Order of two Bloch levels at M in a hexagonal lattice with plane group p6

A particle in the infinite continuum has H = −∇² + V, with

V = −0.8 C₁ + 0.6 C₂ − 0.5 C₃ + 0.3 C₄
C₁ = cos x + cos y + cos(x − y)
C₂ = cos(2x − y) + cos(x − 2y) + cos(x + y)
C₃ = cos(3x − y) + cos(2x − 3y) + cos(x + 2y)
C₄ = cos(3x − 2y) + cos(2x + y) + cos(x − 3y)

The coordinates are the phases bᵢ·r of the cell's reciprocal basis, so ∇² = ∂x² + ∂x∂y + ∂y², with energies in units of ħ²b₁²/2m. Reciprocal vectors G = (h, j) have integer entries, and |G|² = h² + hj + j².

At Bloch vector k = (1/2, 0), sector A is odd under (x, y) → (−x, −y). Sector B is even under (−x, −y). Bound their lowest levels, E_A and E_B, and Δ = E_B − E_A.

Bounds are rounded outwards (lower ones down, upper ones up), and each term in a sum's upper bound is rounded up. Percentages and bounds on Δ come from the printed numbers.

Term by term V ≥ −(0.8×3 + 0.6×3 + 0.5×3 + 0.3×3) = −6.6, and subdividing the cell proves V ≥ v = −2.09.

Sector A has symmetrized waves of kinetic energy 0.25, 0.75, 1.75, …, of which 17 are needed.

function | kinetic energy t | mean square
f₁ = sin(x/2) | 0.25 | 1/2
f₂ = sin(3x/2 − y) | 1.75 | 1/2
f₃ = sin(x/2 + y) | 1.75 | 1/2
f₄ = sin(3x/2) | 2.25 | 1/2
f₅ = sin(3x/2 − 2y) | 3.25 | 1/2
f₆ = sin(x/2 − 2y) | 3.25 | 1/2
f₇ = sin(5x/2 − y) | 4.75 | 1/2
f₈ = sin(3x/2 + y) | 4.75 | 1/2
f₉ = sin(5x/2 − 2y) | 5.25 | 1/2
f₁₀ = sin(x/2 + 2y) | 5.25 | 1/2
f₁₁ = sin(3x/2 − 3y) | 6.75 | 1/2
f₁₂ = sin(5x/2 − 3y) | 7.75 | 1/2
f₁₃ = sin(x/2 − 3y) | 7.75 | 1/2
f₁₄ = sin(7x/2 − 2y) | 9.25 | 1/2
f₁₅ = sin(3x/2 + 2y) | 9.25 | 1/2
f₁₆ = sin(7x/2 − y) | 9.75 | 1/2
f₁₇ = sin(5x/2 + y) | 9.75 | 1/2

C₁f₁ = −(1/2) f₁ + (1/2) f₂ + (1/2) f₃ + (1/2) f₄
C₂f₁ = −(1/2) f₂ − (1/2) f₃ + (1/2) f₅ − (1/2) f₆ + (1/2) f₇ + (1/2) f₈
C₃f₁ = −(1/2) f₇ − (1/2) f₁₀ − (1/2) f₁₁ + (1/2) f₁₂ + (1/2) f₁₅ + (1/2) f₁₆
C₄f₁ = −(1/2) f₈ − (1/2) f₉ + (1/2) f₁₁ − (1/2) f₁₃ + (1/2) f₁₄ + (1/2) f₁₇
Vf₁ = 0.4 f₁ − 0.7 f₂ − 0.7 f₃ − 0.4 f₄ + 0.3 f₅ − 0.3 f₆ + 0.55 f₇ + 0.15 f₈ − 0.15 f₉ + 0.25 f₁₀ + 0.4 f₁₁ − 0.25 f₁₂ − 0.15 f₁₃ + 0.15 f₁₄ − 0.25 f₁₅ − 0.25 f₁₆ + 0.15 f₁₇

So f₁ has energy θ = 0.25 + 0.4 = 0.65, and squared couplings (after normalization) w₂ = 0.7² = 0.49, w₃ = 0.7² = 0.49, w₄ = 0.4² = 0.16, w₅ = 0.3² = 0.09, w₆ = 0.3² = 0.09, w₇ = 0.55² = 0.3025, w₈ = 0.15² = 0.0225, w₉ = 0.15² = 0.0225, w₁₀ = 0.25² = 0.0625, w₁₁ = 0.4² = 0.16, w₁₂ = 0.25² = 0.0625, w₁₃ = 0.15² = 0.0225, w₁₄ = 0.15² = 0.0225, w₁₅ = 0.25² = 0.0625, w₁₆ = 0.25² = 0.0625 and w₁₇ = 0.15² = 0.0225. Orthogonal to f₁, H ≥ t + v ≥ 0.75 − 2.09 = −1.34. By the Schur complement, any E below −1.34 with Σ w/(t + v − E) ≤ θ − E is a lower bound. At E = −1.35 the sum is 0.98/1.01 + 0.16/1.51 + 0.18/2.51 + 0.325/4.01 + 0.085/4.51 + 0.16/6.01 + 0.085/7.01 + 0.085/8.51 + 0.085/9.01 ≤ 0.971 + 0.106 + 0.072 + 0.082 + 0.019 + 0.027 + 0.013 + 0.010 + 0.010 = 1.310, and θ − E = 2, so E_A ≥ −1.35. Temple's inequality gives nothing from f₁, since −1.34, the bound on the sector's second level, doesn't exceed θ. V averages −0.15 in f₂, so f₁ + u f₂ has energy (0.65 − 1.4 u + 1.6 u²)/(1 + u²), and u = 0.53 gives E_A ≤ 0.28.

Sector B starts at t = 0.25, 0.75, 1.75, …, of which 18 are needed.

function | t | mean square
g₁ = cos(x/2) | 0.25 | 1/2
g₂ = cos(x/2 − y) | 0.75 | 1/2
g₃ = cos(3x/2 − y) | 1.75 | 1/2
g₄ = cos(x/2 + y) | 1.75 | 1/2
g₅ = cos(3x/2) | 2.25 | 1/2
g₆ = cos(3x/2 − 2y) | 3.25 | 1/2
g₇ = cos(x/2 − 2y) | 3.25 | 1/2
g₈ = cos(5x/2 − y) | 4.75 | 1/2
g₉ = cos(3x/2 + y) | 4.75 | 1/2
g₁₀ = cos(5x/2 − 2y) | 5.25 | 1/2
g₁₁ = cos(x/2 + 2y) | 5.25 | 1/2
g₁₂ = cos(3x/2 − 3y) | 6.75 | 1/2
g₁₃ = cos(5x/2 − 3y) | 7.75 | 1/2
g₁₄ = cos(x/2 − 3y) | 7.75 | 1/2
g₁₅ = cos(7x/2 − 2y) | 9.25 | 1/2
g₁₆ = cos(3x/2 + 2y) | 9.25 | 1/2
g₁₇ = cos(7x/2 − y) | 9.75 | 1/2
g₁₈ = cos(5x/2 + y) | 9.75 | 1/2

C₁g₁ = (1/2) g₁ + g₂ + (1/2) g₃ + (1/2) g₄ + (1/2) g₅
C₂g₁ = (1/2) g₃ + (1/2) g₄ + (1/2) g₆ + (1/2) g₇ + (1/2) g₈ + (1/2) g₉
C₃g₁ = (1/2) g₈ + (1/2) g₁₁ + (1/2) g₁₂ + (1/2) g₁₃ + (1/2) g₁₆ + (1/2) g₁₇
C₄g₁ = (1/2) g₉ + (1/2) g₁₀ + (1/2) g₁₂ + (1/2) g₁₄ + (1/2) g₁₅ + (1/2) g₁₈
Vg₁ = −0.4 g₁ − 0.8 g₂ − 0.1 g₃ − 0.1 g₄ − 0.4 g₅ + 0.3 g₆ + 0.3 g₇ + 0.05 g₈ + 0.45 g₉ + 0.15 g₁₀ − 0.25 g₁₁ − 0.1 g₁₂ − 0.25 g₁₃ + 0.15 g₁₄ + 0.15 g₁₅ − 0.25 g₁₆ − 0.25 g₁₇ + 0.15 g₁₈

Here θ = 0.25 − 0.4 = −0.15, and w₂ = 0.8² = 0.64, w₃ = 0.1² = 0.01, w₄ = 0.1² = 0.01, w₅ = 0.4² = 0.16, w₆ = 0.3² = 0.09, w₇ = 0.3² = 0.09, w₈ = 0.05² = 0.0025, w₉ = 0.45² = 0.2025, w₁₀ = 0.15² = 0.0225, w₁₁ = 0.25² = 0.0625, w₁₂ = 0.1² = 0.01, w₁₃ = 0.25² = 0.0625, w₁₄ = 0.15² = 0.0225, w₁₅ = 0.15² = 0.0225, w₁₆ = 0.25² = 0.0625, w₁₇ = 0.25² = 0.0625 and w₁₈ = 0.15² = 0.0225. E must stay below 0.75 − 2.09 = −1.34. At E = −1.8 the sum is 0.64/0.46 + 0.02/1.46 + 0.16/1.96 + 0.18/2.96 + 0.205/4.46 + 0.085/4.96 + 0.01/6.46 + 0.085/7.46 + 0.085/8.96 + 0.085/9.46 ≤ 1.392 + 0.014 + 0.082 + 0.061 + 0.046 + 0.018 + 0.002 + 0.012 + 0.010 + 0.009 = 1.646, and θ − E = 1.65, so E_B ≥ −1.8. Temple fails, as −1.34 ≤ θ. V averages 0.3 in g₂, so g₁ + u g₂ has energy (−0.15 − 1.6 u + 1.05 u²)/(1 + u²), and u = 0.5 gives E_B ≤ −0.55.

So far −2.08 ≤ Δ ≤ 0.8, which leaves the order open. Now let P project on a sector's n functions of least kinetic energy, listed above or not. Ritz's upper bound ignores the rest. Schur's lower bound keeps the couplings to them, but lowers V to −2.09 among them. Aronszajn's lowers W = V + 2.09 ≥ 0 to WP(PWP)⁻¹PW, and also bounds the second level, which Temple's inequality needs.

sector | n | Ritz (upper) | Schur | Aronszajn | Temple | (upper − best lower)/splitting | time
A | 1 | 0.65 | −1.35 | −1.35 | no bound | 347% | 4 ms
A | 4 | 0.13 | −0.53 | −0.36 | no bound | 85% | 3 ms
A | 9 | −0.018 | −0.097 | −0.090 | −7.305 | 12% | 3 ms
A | 21 | −0.0712 | −0.0762 | −0.0760 | −0.5915 | 0.83% | 5 ms
A | 48 | −0.075472 | −0.075523 | −0.075522 | −0.086210 | 0.0087% | 9 ms
A | 106 | −0.07551840 | −0.07551842 | −0.07551842 | −0.07552100 | 3.5×10⁻⁶% | 24 ms
B | 1 | −0.15 | −1.80 | −1.46 | no bound | 227% | 3 ms
B | 4 | −0.607 | −0.720 | −0.690 | −1.067 | 14% | 3 ms
B | 9 | −0.628 | −0.660 | −0.657 | −0.776 | 5.0% | 4 ms
B | 21 | −0.6500 | −0.6521 | −0.6520 | −0.6680 | 0.35% | 7 ms
B | 48 | −0.651772 | −0.651787 | −0.651786 | −0.652066 | 0.0024% | 9 ms
B | 106 | −0.65178521 | −0.65178523 | −0.65178523 | −0.65178531 | 3.5×10⁻⁶% | 26 ms

Hence −0.57626683 ≤ Δ ≤ −0.57626679, and B is lower. Among all the levels at this k (uncertified), E_A is band 2 and E_B is band 1.

First-order perturbation theory gives Δ = −0.8. Second order gives 0.65 − 0.98/1.5 − 0.16/2 − 0.18/3 − 0.325/4.5 − 0.085/5 − 0.16/6.5 − 0.085/7.5 − 0.085/9 − 0.085/9.5 ≈ −0.287 for A, which is provably too low, by about 37% of |Δ|. For B it gives −0.15 − 0.64/0.5 − 0.02/1.5 − 0.16/2 − 0.18/3 − 0.205/4.5 − 0.085/5 − 0.01/6.5 − 0.085/7.5 − 0.085/9 − 0.085/9.5 ≈ −1.677, which is provably too low, by about 178% of |Δ|.

Against E_B ≈ −0.65179, at n = 9 the Ritz value, −0.62830, is 0.02349 too high and the Schur bound, −0.65930, is 0.00751 too low. The omitted part of the state has mean kinetic energy 7.6 and mean potential −0.4 (uncertified), where the bound assumes −2.09. Giving every omitted function the least of their kinetic energies, 5.25, makes the Schur bound −0.68128, which multiplies its error by 3.9. Using the floor −6.6 instead makes the Schur bound −1.62399, which multiplies its error by 129.